Deep tunnelling of CD₃ in 5-methyloxolan-2-one

The CD₃ group of 5-methyloxolan-2-one (SMILES CC1CCC(=O)O1), in one puckered conformation, turns about its C–C bond. In cm⁻¹, on 2π-periodic functions,

H = −2.77 d²/dφ² + V, V = 1203(1 − cos 3φ)/2 + 4(1 − cos 6φ)/2.

V was fitted to MP2/def2-TZVP energies along a relaxed scan, and F = 2.77 comes from the reduced moment of inertia; the rounded numbers define H.

The ground state, of energy E₀, has period 2π/3. The lowest level whose state gains a phase exp(2πi/3) over that angle lies higher by δ. Bound δ without subtracting two energies. All claims are about this model, not about experiment.

Bounds on E₀, δ and the integrals M and R are rounded outwards (lower ones down, upper ones up), but the tabulated q± and ψ± to the nearest. Ratios, percentages and bounds on δ come from the printed numbers.

Put θ = 3φ, let ψ be the ground state, and write M = ∫ψ² dθ and R = ∫ψ⁻² dθ over one period. Write the other state as fψ, with f(θ + 2π) = exp(2πi/3)f(θ). Then δ = min 24.93∫ψ²|f′|²/∫ψ²|f|². Over any period f changes by √3|f|, so by Cauchy–Schwarz 3|f|² ≤ R∫ψ²|f′|², and δ ≥ 74.79/(MR). Since 4·4 < 1203, V rises all the way from θ = 0 to π, and ψ falls. Now try f = 1 + (exp(2πi/3) − 1)t, with t(θ) = R⁻¹∫₀^θ ψ⁻². It has |f|² = 1 − 3t(1 − t), and ψ²t ≤ θ/R up to π, so ∫ψ²|f|² ≥ M − 3π²/R and δ ≤ 74.79/(MR − 3π²).

A rough E₀ is enough. With c = cos θ, exp(3.37c) has local energy 322.3725 − 517.4859c + 279.1275c² ≥ 82.5, which is Barta's lower bound. The state cos^14(θ/2) has ⟨c⟩ = 14/15 and energy 24.93·14²/108 + 1203/30 + 4·29/(15·16) ≈ 45.24 + 40.10 + 0.48. So 82.5 ≤ E₀ ≤ 85.9.

Start at the barrier top with ψ = 1, ψ′ = 0, and follow ψ″ = qψ, q = (V − E₀)/24.93, into the well. By Sturm's comparison a larger q makes ψ larger. On 6 steps of 30°, use q₊ = (max V − 82.5)/24.93 or q₋ = (min V − 85.9)/24.93, with values of ψ± at each step's end:

θ | V | q₋ | q₊ | ψ₋ | ψ₊
180° to 150° | 1203.0 to 1123.4 | 41.62 | 44.95 | 14.7 | 16.7
150° to 120° | 1123.4 to 905.3 | 32.87 | 41.75 | 313 | 502
120° to 90° | 905.3 to 605.5 | 20.84 | 33.00 | 3850 | 10800
90° to 60° | 605.5 to 303.8 | 8.738 | 20.98 | 22900 | 134000
60° to 30° | 303.8 to 81.6 | −0.1731 | 8.875 | 58100 | 801000
30° to 0° | 81.6 to 0.0 | −3.446 | −0.03667 | held | 2070000

The first entries are cosh(6.451π/6) and cosh(6.704π/6). ψ₋ is held constant from the step on which it would turn down, since the true ψ keeps rising. Integrating exactly, M ≤ 2∫ψ₊² ≤ 2.51×10¹² and R ≤ 2∫ψ₋⁻² ≤ 0.311, which already proves δ ≥ 9.58×10⁻¹¹ cm⁻¹. The table refines the steps, and its starred rows use 85.515 ≤ E₀ ≤ 85.518, from 13 plane waves and a Schur complement.

steps | M | R | δ | upper/lower | time
6 | [5.53×10⁹, 2.51×10¹²] | [0.298, 0.311] | [9.58×10⁻¹¹, 4.54×10⁻⁸] | 470 | 1 ms
20 | [5.77×10¹⁰, 3.77×10¹¹] | [0.2984, 0.3003] | [6.60×10⁻¹⁰, 4.35×10⁻⁹] | 6.6 | 2 ms
100 | [1.19×10¹¹, 1.88×10¹¹] | [0.29868, 0.29934] | [1.32×10⁻⁹, 2.11×10⁻⁹] | 1.60 | 8 ms
500 | [1.38×10¹¹, 1.63×10¹¹] | [0.29874, 0.29925] | [1.53×10⁻⁹, 1.82×10⁻⁹] | 1.19 | 30 ms
2500 | [1.42×10¹¹, 1.59×10¹¹] | [0.29876, 0.29923] | [1.57×10⁻⁹, 1.77×10⁻⁹] | 1.13 | 200 ms
2500* | [1.435×10¹¹, 1.457×10¹¹] | [0.2991674, 0.2991754] | [1.715×10⁻⁹, 1.743×10⁻⁹] | 1.016 | 200 ms
20000* | [1.4449×10¹¹, 1.4477×10¹¹] | [0.2991707, 0.2991721] | [1.7268×10⁻⁹, 1.7302×10⁻⁹] | 1.0020 | 1.3 s

At 2500 steps the rough E₀ accounts for 87% of ln(upper/lower). In the end E₀ is known to 0.003 cm⁻¹ and δ to 3.4×10⁻¹², or 0.20% of itself; subtraction would need both levels to 14 digits (uncertified, it gives 1.7285×10⁻⁹). Half a tunnelling period of the CD₃ group in 5-methyloxolan-2-one is about 0.0097 s. Mathieu's deep-well formula 149.58·√(2/π)·s^(3/4)·exp(−4√s), with s = 1203/24.93 ≈ 48.2551 and the term 4(1 − cos 6φ)/2 ignored, gives 1.87×10⁻⁹, or 1.08 times the lower bound.

Gaps and ratios use the printed bounds unless stated. Intermediate decimals and uncertified values are each rounded from full precision. The final bounds are the row with 20000 steps, and the worked staircase is the first row.